Frustrating spins 1/2 on a 12-site fragment of the face-centred cubic lattice

All 12 sites have spin s = 1/2. H = Σ J Sᵢ·Sⱼ over 21 bonds:
J = 1 on 1–4, 2–5, 3–4, 3–5, 4–9, 5–10, 6–11, 7–12, 8–11, 8–12, 9–11, 10–12
J = x on 1–3, 2–3, 3–8, 3–9, 3–10, 6–8, 7–8, 8–9, 8–10
As x rises from 0, bound the first point x* at which the ground state's total spin changes.

Bounds are rounded outwards (lower ones down, upper ones up), and the intercepts and slopes of the states' lines are rounded up. Percentages come from the printed bounds.

Write H = A + xB. For x ≤ 0, Lieb–Mattis applies to the sublattices {1,2,3,6…10} and {4,5,11,12}, of spins 8×1/2 = 4 and 4×1/2 = 2, so S = 2. Let E be the lowest energy with S = 2, and F that of the other 6 sectors. Certified diagonalization (<0.1 s) gives, at x = 0:
S | multiplets | energy ≥ | slope ⟨B⟩ ≤
0 | 132 | −4.391 | 0.348
1 | 297 | −4.521 | 1.170
2 | 275 | −4.801 | 1.892
3 | 154 | −3.372 | 1.792
4 | 54 | −1.557 | 1.944
5 | 11 | 0.633 | 2.184
The one sector left out has energy ≥ 2.999.

Split B into solvable pieces, with S(…) summing spins:
  0.5 S₃·S(1,2,8,9,10) ≥ −0.5×(1/2)×(5/2 + 1) = −0.875; likewise S₈·S(3,6,7,9,10)
  0.5 S₃·S(1,2,9,10) ≥ −0.5×(1/2)×(2 + 1) = −0.75; likewise S₈·S(6,7,9,10)
Pairs in several pieces get their full J: 2×0.5 = 1 on 1–3, 3–8, 3–9 (and pairs equivalent by symmetry). So B ≥ −2×0.875 − 2×0.75 = −3.25. By Weyl, F ≥ −4.521 − 3.25x while E's state at x = 0 gives E ≤ −4.8 + 1.892x, so x* ≥ 0.279/5.142 ≥ 0.0542.

E and F are concave, so they lie above their chords and below their states' lines ⟨A⟩ + x⟨B⟩. The spin holds while one of E's lines is under F's chords, and has changed once one of F's lines is under E's chords. A coarse scan first finds the spin changed at x = 0.5, so start there.
x = 0.5: E ≥ −3.946 with line −4.629 + 1.368x, and F ≥ −4.495 (S = 1) with line −4.09 − 0.807x.
  −4.8 + 1.892x minus F's chord is −0.279 at 0 and 0.641 at 0.5, so x* ≥ 0.5×0.279/0.92 ≥ 0.15.
  −4.09 − 0.807x minus E's chord is 0.711 at 0 and −0.5475 at 0.5, so x* ≤ 0.5×0.711/1.2585 ≤ 0.29.
x = 0.2: E ≥ −4.432 with line −4.788 + 1.785x, and F ≥ −4.354 (S = 1) with line −4.397 + 0.221x.
  [0, 0.2] is safe: at worst, at 0.2, −4.431 < −4.354.
  −4.788 + 1.785x minus F's chord is −0.077 at 0.2 and 0.5995 at 0.5, so x* ≥ 0.2 + 0.3×0.077/0.6765 ≥ 0.234.
  −4.397 + 0.221x minus E's chord is 0.0792 at 0.2 and −0.3405 at 0.5, so x* ≤ 0.2 + 0.3×0.0792/0.4197 ≤ 0.257.
x = 0.27: E ≥ −4.309 with line −4.7753 + 1.7277x, and F ≥ −4.3605 (S = 0) with line −4.3051 − 0.2048x.
  −4.7753 + 1.7277x minus F's chord is −0.07576 at 0.2 and 0.051679 at 0.27, so x* ≥ 0.2 + 0.07×0.07576/0.127439 ≥ 0.2416.
  −4.3051 − 0.2048x minus E's chord is 0.08594 at 0.2 and −0.051396 at 0.27, so x* ≤ 0.2 + 0.07×0.08594/0.137336 ≤ 0.2439.
x = 0.243: E ≥ −4.356 with line −4.7814 + 1.7513x, and F ≥ −4.356 (S = 0) with line −4.325 − 0.1273x.
  −4.7814 + 1.7513x minus F's chord is −0.07714 at 0.2 and 0.0001659 at 0.243, so x* ≥ 0.2 + 0.043×0.07714/0.0773059 ≥ 0.2429.
  −4.325 − 0.1273x minus E's chord is 0.0000661 at 0.243 and −0.050371 at 0.27, so x* ≤ 0.243 + 0.027×0.0000661/0.0504371 ≤ 0.2431.

So 0.2429 ≤ x* ≤ 0.2431. The width is 0.082% of the lower end, and Weyl's bound reached 22% of that end. To first order in x, S = 0 would cross at (−4.391 + 4.801)/(1.892 − 0.348) ≈ 0.266. Classical spins start to cant near 0.211. Further diagonalization finds a ground state with S = 0 at x = 0.244; S = 1 at x = 0.5; S = 0 at x = 1, 1.5, 2, 3, 5 and 10.